Quantum bond vibrations in a C₁₅H₁₁⁻ skeleton with one five-membered ring, one six-membered ring and one eight-membered ring

In a Su–Schrieffer–Heeger model without Coulomb terms, 16 π electrons in all, each of spin ½, move on 15 carbon atoms, bonded along 1–2–3–4–5–1, 2–11–10–9–8–7–6–3, 8–15–14–13–12–9. The one-electron matrix h has −t on each of the 17 bonds, and each t is the coordinate of its own untruncated oscillator, with the potential (t − 1)²/κ and the quantum ω. In units of an unstrained bond's hopping, κ = 0.5 and ω = 0.05. Enclose the ground energy E, counted from the free oscillators' zero-point energy.

Bounds are rounded outwards (lower ones down, upper ones up), and both terms of a bond's energy are rounded so as to lower it. The tables' gaps come from the printed numbers.

At t = 1, det(x + h) = (x − 1)²(x + 2)(x² − 2)(x⁵ − 2x⁴ − 5x³ + 7x² + 7x − 1)(x⁵ + 2x⁴ − 3x³ − 5x² + x + 1). The occupied Hückel levels are −2.367, −2.135, −1.556, −1.414, −1.000, −1.000, −0.506, −0.128, which before rounding give −20.213. A Lewis structure that doubles 1–5, 3–4, 6–7, 8–15, 9–12, 10–11, 13–14, at t = 1.5, gives E ≤ −7·2.5 = −17.5.

At any geometry the electrons' energy is at least −tr|X| + μ, with X = h − μ, and tr|X| ≤ tr(A + XA⁻¹X)/2 for every matrix A > 0. That is quadratic in the t's, so H lies above a set of softened harmonic oscillators. For μ = 0 and a diagonal A, each atom adds −A/2. A bond gains −ct², with c the mean of 1/A on its two atoms, and its ground energy is −c/(1 − κc) + (ω/2)(√(1 − κc) − 1).
A = 2, as in McClelland's bound, gives E ≥ −15·1 − 17(0.6667 + 0.0034) = −26.3917. Better, take A = 1.9 on the eleven atoms with two bonds and 2.3 on the four atoms with three bonds:
seven bonds of type 2–2: c = 10/19, 1 − κc = 14/19, energy −0.7143 − 0.0036
eight bonds of type 2–3: c = 210/437, 1 − κc = 332/437, energy −0.6326 − 0.0033
two bonds of type 3–3: c = 10/23, 1 − κc = 18/23, energy −0.5556 − 0.0029
So E ≥ −(11·1.9 + 4·2.3)/2 − 7·0.7179 − 8·0.6359 − 2·0.5585 = −26.2795.

From above, relaxing the bonds to t = 1 + κp, with p the bond order, moves the levels to −3.04, −2.76, −2.04, −1.87, −1.31, −1.28, −0.69, −0.29, at an elastic cost of 3.175. From the unrounded levels, that determinant gives E ≤ −23.364, and mixing in states with one phonon and one electron–hole pair gives E ≤ −23.386 (20 ms). The unrounded levels' HOMO–LUMO gap goes from 0.538 to 0.943. The tables give upper minus lower bound relative to the upper bound's gain over Hückel, here 3.173. The choice A = |X|, with μ at the Fermi level, makes the inequality exact at one geometry. At the relaxed one its diagonal is 1.69, 1.98, 1.98, 1.69, 1.74, 1.67, 1.66, 2.01, 2.01, 1.66, 1.67, 1.72, 1.76, 1.76, 1.72. The first two rows are worked above, and each later bound is a separate certificate with a full matrix A.
A | E ≥ | gap
a number | −26.3917 | 95%
by number of bonds | −26.2795 | 91%
|X| with every t ≈ 1.30 | −23.687 | 9.5%
|X| at the relaxed geometry | −23.459 | 2.3%
optimized (50 ms) | −23.458 | 2.3%

At the relaxed geometry the comparison potential touches the true one and is convex, so for classical nuclei that geometry is the global minimum (to 10⁻⁶ in energy). The optimized A leaves frequencies of 0.65 to 0.88 times ω. Against the determinant it loses 0.094, 0.79% of that in the potential's minimum and 99.21% in zero-point energy, while the phonon admixture gains 0.022. Uncertified:
bonds | Hückel p | relaxed t | mean t in the lower bound
1–2, 3–4 | 0.60 | 1.31 | 1.31
1–5, 4–5 | 0.65 | 1.32 | 1.32
2–3 | 0.52 | 1.27 | 1.27
2–11, 3–6 | 0.43 | 1.19 | 1.20
6–7, 10–11 | 0.81 | 1.43 | 1.42
7–8, 9–10 | 0.41 | 1.18 | 1.19
8–9 | 0.55 | 1.28 | 1.28
8–15, 9–12 | 0.63 | 1.32 | 1.32
12–13, 14–15 | 0.65 | 1.33 | 1.33
13–14 | 0.66 | 1.33 | 1.33

one change | range of relaxed t | E ≥, relaxed A | E ≥, optimized A | E ≤ | gap
ω = 0.03 | as above | −23.421 | −23.421 | −23.377 | 1.4%
ω = 0.3 | as above | −23.933 | −23.907 | −23.480 | 13%
ω = 0.5 | as above | −24.311 | −24.247 | −23.543 | 21%
ω = 1 | as above | −25.258 | −25.041 | −23.667 | 40%
κ = 0.1 | 1.04 to 1.08 | −20.863 | −20.863 | −20.844 | 3.0%
κ = 0.2 | 1.08 to 1.17 | −21.512 | −21.511 | −21.477 | 2.7%
κ = 0.3 | 1.11 to 1.25 | −22.160 | −22.160 | −22.112 | 2.5%
κ = 1.2 | 1.37 to 2.07 | −28.027 | −28.025 | −27.887 | 1.8%
κ = 1.5 | 1.43 to 2.36 | −29.998 | −29.995 | −29.834 | 1.7%